Certified correlations of the spin-3/2 Heisenberg asymmetric sawtooth chain

Each cell n ∈ ℤ has spins aₙ and bₙ of length 3/2 (ħ = 1), and

H = Σₙ [−aₙ·bₙ + 2 bₙ·aₙ₊₁ + 0.5 aₙ·aₙ₊₁].

Bound the mean of O = (bₙ·aₙ₊₁)², averaged over n, in every ground state, and then other correlations.

Bounds are rounded outwards (lower ones down, upper ones up). Widths come from the printed bounds.

The spectrum of O runs from 0.5625 to 14.0625. A matrix-product state of bond dimension χ = 48 has energy at most U = −9.4043 per cell. A ground state of H is a trial state for H + tΣₙO, so if that operator's energy is at least L(t), then t⟨O⟩ ≥ L(t) − U.

For t = 0.5, that operator is the sum of the translates of

K = −a₁·b₁ + 2 b₁·a₂ + 0.5 a₁·a₂ + 0.5 (b₁·a₂)².

The lowest sectors of K begin at −5.0131 for total spin 3/2, −4.425 for 5/2 and (81 − 36√19)/32 ≈ −2.373 for 7/2. So ⟨O⟩ ≥ (−5.014 + 9.4043)/0.5 ≥ 8.780.

For t = −1, take

K = −a₁·b₁ + 2 b₁·a₂ + 0.5 a₁·a₂ − (b₁·a₂)².

The lowest sectors of K begin at −12.582 for total spin ½, −22.662 for 3/2 and −14.036 for 5/2. So ⟨O⟩ ≤ (−22.662 + 9.4043)/(−1) ≤ 13.258.

Averaged over translations, any state's density matrix on the consecutive sites a₁, b₁, a₂, b₂, a₃, b₃ (written a₁…b₃) has equal marginals on its first and last four spins. Minimizing the energy over all such matrices, at round values of t picked with hindsight from the optimization below, gives:

t | L(t) | ⟨O⟩
−0.5 | −15.602 | ≤ 12.396
−0.2 | −11.8650 | ≤ 12.304
−0.1 | −10.6897 | ≤ 12.854
0.1 | −8.4779 | ≥ 9.264
0.2 | −7.4506 | ≥ 9.768
0.5 | −4.739 | ≥ 9.330

With t optimized for each side, and shown rounded, the interval closes as follows. Each row rests on separate certificates, which are not printed. Widths are fractions of the operator's spectral range.

best cluster tried of each length, by L(0) | L(0) | best t (lower, upper) | ⟨O⟩ | width | time
a₁b₁a₂ | −10.022 | 0.4422, −0.85 | 8.810 to 13.248 | 33% | 0.3 s
a₁…b₂ | −10.022 | 0.4403, −0.85 | 8.810 to 13.248 | 33% | 0.1 s
a₁…a₃ | −9.657 | 0.3014, −0.3827 | 9.450 to 12.498 | 23% | 0.4 s
a₁…b₃ | −9.560 | 0.2346, −0.279 | 9.786 to 12.248 | 18% | 2 s

Without any U, a₁…b₃ allows 0.5625 to 14.0625; with U = −7.87499 (χ = 1), 6.521 to 14.018; with U = −8.965 (χ = 2), 8.486 to 13.211; with U = −9.343 (χ = 4), 9.545 to 12.446; with U = −9.378 (χ = 8), 9.678 to 12.338.

The same method bounds other means. The last two columns, from the density matrix that gives L(0) and from the trial state, are uncertified.

operator | spectral range | proved on a₁…b₃ | width | at L(0) | trial state
aₙ·bₙ | 6 | 1.607 to 2.167 | 9.3% | 1.958 | 1.908
bₙ·aₙ₊₁ | 6 | −3.461 to −3.000 | 7.7% | −3.254 | −3.229
aₙ·aₙ₊₁ | 6 | −2.494 to −1.746 | 12% | −2.184 | −2.077
(aₙ·bₙ)² | 13.5 | 4.353 to 4.968 | 4.6% | 4.713 | 4.672
(bₙ·aₙ₊₁)² | 13.5 | 9.786 to 12.248 | 18% | 11.066 | 10.939
bₙ·bₙ₊₁ | 6 | −2.494 to −1.746 | 12% | −2.184 | −2.057
aₙ·bₙ₊₁ | 6 | −2.403 to −1.249 | 19% | −1.919 | −1.616
bₙ·aₙ₊₂ | 6 | 1.594 to 2.184 | 9.8% | 1.977 | 1.835
aₙ·aₙ₊₂ | 6 | 1.168 to 2.157 | 16% | 1.879 | 1.473

These averages over n have consequences. The spins bₙ and aₙ₊₁ are entangled for at least some n, as −3 < −2.25, the limit for separable states.